Quantum bond vibrations in a C₁₆H₁₂ skeleton with one four-membered ring and two eight-membered rings

In a Su–Schrieffer–Heeger model without Coulomb terms, 16 π electrons in all, each of spin ½, move on 16 carbon atoms, bonded along 1–2–3–4–5–6–7–8–9–10–1, 4–7, 5–16–15–14–13–12–11–6. The one-electron matrix h has −t on each of the 18 bonds, and each t is the coordinate of its own untruncated oscillator, with the potential (t − 1)²/κ and the quantum ω. In units of an unstrained bond's hopping, κ = 0.4 and ω = 0.05. Enclose the ground energy E, counted from the free oscillators' zero-point energy.

Bounds are rounded outwards (lower ones down, upper ones up), and both terms of a bond's energy are rounded so as to lower it. The tables' gaps come from the printed numbers.

At t = 1, det(x + h) = (x − 1)(x + 1)(x³ − 3x − 1)(x³ − 3x + 1)(x⁴ + 3x³ − x² − 6x − 1)(x⁴ − 3x³ − x² + 6x − 1). The occupied Hückel levels are −2.508, −1.879, −1.680, −1.532, −1.362, −1.000, −0.347, −0.174, which before rounding give −20.967. A Lewis structure that doubles 1–10, 2–3, 4–7, 5–16, 6–11, 8–9, 12–13, 14–15, at t = 1.4, gives E ≤ −8·2.4 = −19.2.

At any geometry the electrons' energy is at least −tr|X|, with X = h − μ, and tr|X| ≤ tr(A + XA⁻¹X)/2 for every matrix A > 0. That is quadratic in the t's, so H lies above a set of softened harmonic oscillators. For μ = 0 and a diagonal A, each atom adds −A/2. A bond gains −ct², with c the mean of 1/A on its two atoms, and its ground energy is −c/(1 − κc) + (ω/2)(√(1 − κc) − 1).
A = 1.9, as in McClelland's bound, gives E ≥ −16·0.95 − 18(0.6667 + 0.0028) = −27.251. Better, take A = 1.8 on the twelve atoms with two bonds and 2.1 on the four atoms with three bonds:
ten bonds of type 2–2: c = 5/9, 1 − κc = 7/9, energy −0.7143 − 0.003
four bonds of type 2–3: c = 65/126, 1 − κc = 50/63, energy −0.65 − 0.0028
four bonds of type 3–3: c = 10/21, 1 − κc = 17/21, energy −0.5883 − 0.0026
So E ≥ −(12·1.8 + 4·2.1)/2 − 10·0.7173 − 4·0.6528 − 4·0.5909 = −27.1478.

From above, relaxing the bonds to t = 1 + κp, with p the bond order, moves the levels to −3.02, −2.35, −2.09, −1.94, −1.72, −1.20, −0.45, −0.26, at an elastic cost of 2.546. From the unrounded levels, that determinant gives E ≤ −23.494, and mixing in states with one phonon and one electron–hole pair gives E ≤ −23.519 (40 ms). The unrounded levels' HOMO–LUMO gap goes from 0.348 to 0.522. The tables give upper minus lower bound relative to the upper bound's gain over Hückel, here 2.552. The choice A = |X|, with μ at the Fermi level, makes the inequality exact at one geometry. At the relaxed one its diagonal is 1.58, 1.59, 1.57, 1.77, 1.77, 1.77, 1.77, 1.57, 1.59, 1.58, 1.57, 1.59, 1.58, 1.58, 1.59, 1.57. The first two rows are worked above, and each later bound is a separate certificate with a full matrix A.
A | E ≥ | gap
a number | −27.251 | 146%
by number of bonds | −27.1478 | 142%
|X| with every t ≈ 1.23 | −23.714 | 7.6%
|X| at the relaxed geometry | −23.618 | 3.9%
optimized (9 ms) | −23.615 | 3.8%

At the relaxed geometry the comparison potential touches the true one and is convex, so for classical nuclei that geometry is the global minimum (to 10⁻⁶ in energy). The optimized A leaves frequencies of 0.57 to 0.90 times ω. Against the determinant it loses 0.121, 2.6% of that in the potential's minimum and 97.4% in zero-point energy, while the phonon admixture gains 0.025. Uncertified:
bonds | Hückel p | relaxed t | mean t in the lower bound
1–2, 9–10, 12–13, 14–15 | 0.58 | 1.22 | 1.22
1–10, 13–14 | 0.68 | 1.28 | 1.28
2–3, 8–9, 11–12, 15–16 | 0.69 | 1.28 | 1.28
3–4, 5–16, 6–11, 7–8 | 0.55 | 1.22 | 1.22
4–5, 6–7 | 0.58 | 1.25 | 1.24
4–7, 5–6 | 0.35 | 1.12 | 1.12

one change | range of relaxed t | E ≥, relaxed A | E ≥, optimized A | E ≤ | gap
ω = 0.03 | as above | −23.569 | −23.568 | −23.510 | 2.3%
ω = 0.3 | as above | −24.234 | −24.144 | −23.620 | 20%
ω = 0.5 | as above | −24.726 | −24.515 | −23.682 | 31%
ω = 1 | as above | −25.956 | −25.339 | −23.800 | 54%
κ = 0.1 | 1.03 to 1.07 | −21.630 | −21.630 | −21.603 | 4.2%
κ = 0.2 | 1.07 to 1.14 | −22.292 | −22.291 | −22.240 | 4.0%
κ = 0.3 | 1.09 to 1.21 | −22.955 | −22.953 | −22.879 | 3.9%
κ = 1.2 | 1.21 to 1.96 | unstable | −29.037 | −28.749 | 3.7%
κ = 1.5 | 1.20 to 2.39 | unstable | −31.185 | −30.824 | 3.7%